Quantum Max Cut on a 4-regular triangle-free graph with 10 vertices and 20 edges

On 10 qubits, hᵢⱼ = (1 − SWAPᵢⱼ)/2 projects on a singlet. Bound the top eigenvalue λ of Σ hᵢⱼ over the 20 edges 1–2, 1–4, 1–6, 1–8, 2–3, 2–5, 2–10, 3–4, 3–7, 3–9, 4–5, 4–10, 5–6, 5–8, 6–7, 6–9, 7–8, 7–10, 8–9, 9–10.

Bounds are rounded outwards (lower ones down, upper ones up). Percentages come from the printed bounds, and the share of λ that the matching achieves is rounded down.

Any state's score bounds λ from below. A maximum cut, {1,3,5,7,9,10} | {2,4,6,8}, misses 3–7, 3–9, 7–10, 9–10, and scores 16/2 as a product state. Singlets on the matching 1–8, 2–10, 3–9, 4–5, 6–7 leave 1/4 on the other edges, and score 5 + 15/4 = 8.75.

From above, a star of d edges has Σh ≤ (d+1)/2, so the positive parts of 2⟨h⟩ − 1 form a fractional matching. Its dual, yᵢ + yⱼ ≥ 1 with y = 1/2 on every vertex, gives λ ≤ (20 + 5)/2 = 12.5.

Squares of Hermitian operators are nonnegative, and expand by h² = h and {hᵢⱼ, hᵢₖ} = (hᵢⱼ + hᵢₖ − hⱼₖ)/2. Images are under the 320 symmetries generated by (6 8), (7 9), (1 2)(3 6)(4 5)(8 10), (2 4) and (1 6 7 3 2)(4 5 8 9 10).
  (5 − 2(h₁,₂ + h₁,₄ + h₁,₆ + h₁,₈))² = 25 − 10(h₁,₂ + h₁,₄ + h₁,₆ + h₁,₈) − 2(h₂,₄ + h₂,₆ + h₂,₈ + h₄,₆ + h₄,₈ + h₆,₈), weight 1, 10 images
The weighted sum is ≥ 0, with constant 10×25 = 250. Dropping non-edges, each coefficient of −h should reach 20:
  20 edges like 1–2: 2×10 = 20
So λ ≤ 250/20 = 12.5.

Diagonalization certifies 11.53112 ≤ λ ≤ 11.53113. Measured from the lower end, the stars are 8.4% off and these squares 8.4%. At level k of a hierarchy, a semidefinite program finds the best sum of squares of degree-k polynomials in Paulis or swaps:
  Pauli level 1 (3 moments): λ ≤ 17.1353, 49% off
  swap level 1 (18 moments): λ ≤ 11.5743, 0.37% off
  Pauli level 2 (18 moments): λ ≤ 11.5423, 0.097% off
  swap level 1 plus products of two edges (45 moments, 0.2 s): λ ≤ 11.53113, <0.001% off

Uncertified ⟨h⟩ at swap level 1 (in brackets, the top eigenstate), for one edge of each symmetry class: 0.58 (0.58) on 1–2.

Total spin 5 scores 0. For each lower total spin S, the top eigenvalue, and its bound from swap level 1 with ⟨hS²⟩ = S(S+1)⟨h⟩ imposed:
  S = 4, irrep [9,1], dimension 10 − 1 = 9: x/2 ≈ 3.618, where x² − 10x + 20 = 0; bound 3.678
  S = 3, irrep [8,2], dimension 45 − 10 = 35: x/2 ≈ 6.618, where x² − 22x + 116 = 0; bound 6.906
  S = 2, irrep [7,3], dimension 120 − 45 = 75: 8.921; bound 9.343
  S = 1, irrep [6,4], dimension 210 − 120 = 90: 10.567; bound 10.882
  S = 0, irrep [5,5], dimension 252 − 210 = 42: x/2 ≈ 11.531, where x² − 30x + 160 = 0; bound 11.575
Only S = 0 has a bound reaching λ.

By the printed squares alone, the matching achieves 8.75/12.5 ≥ 70.0% of λ.